Bounds on the spin states of ions of spin 1 and 3/2 joined by a ligand at 135°

The cluster has seven orbitals and nine electrons, with model parameters in eV:
- ion A: orbitals d₁ and d₂ at ε = −9; U = 8, J = 1
- ligand L: orbitals x and y at ε = −8; U = 4, J = 0.8
- ion B: orbitals d₁, d₂ and d₃ at ε = −15; U = 8, J = 1
Each atom has Σ εᵢnᵢ + U Σ nᵢ↑nᵢ↓, plus Kanamori's (U − 5J/2)nᵢnⱼ − 2J Sᵢ·Sⱼ + J(c†ᵢ↑c†ᵢ↓cⱼ↓cⱼ↑ + h.c.) for each pair of its orbitals. The hopping −t Σσ (c†ᵢσ cⱼσ + h.c.) has t = 0.55 for A(d₁)–L(x); t = −0.55 for B(d₁)–L(x); t = 0.23 for A(d₁)–L(y) and B(d₁)–L(y).

E(S) is this finite model's lowest energy with total spin S, measured from −59 eV, the rounded minimum without hopping. Which spin is lowest, and how much of the Hilbert space does a proof need?

Bounds are rounded outwards (lower ones down, upper ones up, after a tiny safety margin that can shift even round values). Differences and percentages come from the printed numbers, and those marked ≤ are rounded up.

Write n(s) for an atom with n electrons and spin s. The atomic multiplets used below are
- A: 1(1/2) at −9; 2(1) at −13; 2(0) at −11; 3(1/2) at −8
- L: 2(1) at −14.4; 2(0) at −12.8 and −11.2; 3(1/2) at −16; 4(0) at −16
- B: 2(1) at −25; 3(3/2) at −30; 3(1/2) at −27; 4(1) at −25; 4(0) at −23

Sort the states of spin S into classes by the multiplet on each atom. If a state's parts have lengths xₖ, then ⟨H⟩ ≥ Σ fₖxₖ² − 2Σ τₖₗxₖxₗ, where fₖ is class k's atomic energy and τₖₗ, for l < k, is the norm of the hopping between two classes. So this comparison matrix's lowest eigenvalue bounds E(S) from below. H also conserves the parity of the electron count in each of {A(d₁), L(x), L(y), B(d₁)}, A(d₂), B(d₂) and B(d₃), so each parity sector can have its own matrix, and E(S) is at least the least of their bounds. Numerically a lowest state lies in (even, odd, odd, odd) for S = 1/2, 3/2 and 5/2. There the matrix has 19 classes for S = 1/2, 14 classes for S = 3/2 and four classes for S = 5/2, of which the table lists the main ones.

class | A L B | f | τ to earlier rows, S = 1/2 | τ to earlier rows, S = 3/2 | τ to earlier rows, S = 5/2 | x² at the bound, S = 1/2 | true weight
1 | 2(1) 4(0) 3(3/2) | 0 | – | – | – | 0.970 | 0.973
2 | 2(0) 4(0) 3(3/2) | 2 | no such state | – | no such state | – | –
3 | 2(1) 4(0) 3(1/2) | 3 | – | – | no such state | 0.0006 | <10⁻⁵
4 | 2(0) 4(0) 3(1/2) | 5 | – | no such state | no such state | <10⁻⁵ | <10⁻⁵
5 | 2(1) 3(1/2) 4(1) | 5 | 0.596 to 1, 0.596 to 3 | 0.596 to 1, 0.596 to 3 | 0.596 to 1 | 0.015 | 0.014
6 | 3(1/2) 3(1/2) 3(3/2) | 5 | 0.596 to 1 | 0.596 to 1, 0.596 to 2 | 0.596 to 1 | 0.014 | 0.013
7 | 2(0) 3(1/2) 4(1) | 7 | 0.596 to 4 | 0.596 to 2 | no such state | <10⁻⁵ | <10⁻⁵
8 | 2(1) 3(1/2) 4(0) | 7 | 0.596 to 3 | 0.596 to 3 | no such state | <10⁻⁵ | <10⁻⁵
9 | 3(1/2) 3(1/2) 3(1/2) | 8 | 0.596 to 3, 0.596 to 4 | 0.596 to 3 | no such state | 0.00002 | <10⁻⁵
10 | 1(1/2) 4(0) 4(1) | 9 | 0.730 to 5, 0.422 to 7 | 0.730 to 5, 0.422 to 7 | no such state | 0.0001 | 0.00004
11 | 3(1/2) 4(0) 2(1) | 10 | 0.688 to 6, 0.487 to 9 | 0.688 to 6, 0.487 to 9 | no such state | 0.00007 | 0.00003
12 | 3(1/2) 2(1) 4(1) | 11.6 | 0.596 to 5, 0.344 to 6, 0.516 to 7, 0.596 to 9 | 0.596 to 5, 0.596 to 6, 0.516 to 7, 0.487 to 9 | 0.596 to 5, 0.596 to 6 | 0.0001 | 0.00002
13 | 3(1/2) 2(0) 4(1) | 13.2 | 0.516 to 5, 0.487 to 6, 0.298 to 7, 0.344 to 9 | 0.516 to 5, 0.487 to 6, 0.298 to 7, 0.344 to 9 | no such state | 0.00008 | 0.00007
14 | 3(1/2) 2(0) 4(1) | 14.8 | 0.516 to 5, 0.487 to 6, 0.298 to 7, 0.344 to 9 | 0.516 to 5, 0.487 to 6, 0.298 to 7, 0.344 to 9 | no such state | 0.00007 | 0.00003
the rest | … | … | … | … | … | <0.0001 | <0.0001

With their entries unrounded, the whole matrices' lowest eigenvalues are at least −0.14449, −0.14769 and −0.13994. Next, keep all states below a cut in f. Alone they give an upper bound. Keeping their coupling to the rest, whose own block is replaced by floors from its comparison matrix, gives a lower bound. For S = 1/2 the cuts keep 1, 1, 35, 143 and 275 of 490 states. The last row is a verified diagonalization, and the others took 1.6 s in all.

method | E(1/2) | E(3/2) | E(5/2)
classes by charge alone | ≥ −0.28175 | ≥ −0.28175 | ≥ −0.14051
classes by multiplet | ≥ −0.14648 | ≥ −0.15166 | ≥ −0.14051
classes by multiplet and parity | ≥ −0.14449 | ≥ −0.14769 | ≥ −0.13994
cut at 1 eV | [−0.145, 0.001] | [−0.148, 0.001] | [−0.140, 0.001]
cut at 3 eV | [−0.145, 0.001] | [−0.148, 0.001] | [−0.140, 0.001]
cut at 6 eV | [−0.14161, −0.13833] | [−0.14146, −0.13833] | [−0.13915, −0.13833]
cut at 10 eV | [−0.14064, −0.13867] | [−0.14008, −0.13854] | [−0.13915, −0.13833]
cut at 16 eV | [−0.14064, −0.14063] | [−0.14008, −0.14007] | [−0.13915, −0.13914]
all states | [−0.140634, −0.140633] | [−0.140077, −0.140076] | [−0.139147, −0.139146]

For S = 1/2 the multiplet bound in the sector shown misses the last row's upper end by 0.003857 eV, or 2.7% of |E(1/2)|, which measures the gain from hopping. Making the true state's couplings between classes all negative changes nothing, so the slack comes from its parts not attaining the norms and floors. The ground state is a doublet, and the quartet is 0.556 to 0.558 meV higher. Given its upper bound, the rows down to the cut at 10 eV already exclude the other spins shown. Comparing the bounds by multiplet and parity with each other would wrongly favour S = 3/2. Successive intervals from S = 1/2 are in the ratio 1 : 1.67, where a Heisenberg coupling gives 1 : 5/3 and pure double exchange gives equal ones.

With every hopping scaled, the bound by multiplet and parity and a numerical eigenvector give these brackets.

factor | E(1/2) | E(3/2) | E(5/2) | width/|E(1/2)|
0.25 | [−0.00890, −0.00887] | [−0.00891, −0.00887] | [−0.00888, −0.00887] | ≤0.34%
0.5 | [−0.03569, −0.03544] | [−0.03589, −0.03540] | [−0.03540, −0.03534] | 0.71%
1.5 | [−0.332, −0.312] | [−0.348, −0.309] | [−0.3091, −0.3054] | 6.4%
2 | [−0.608, −0.546] | [−0.655, −0.538] | [−0.537, −0.526] | 11%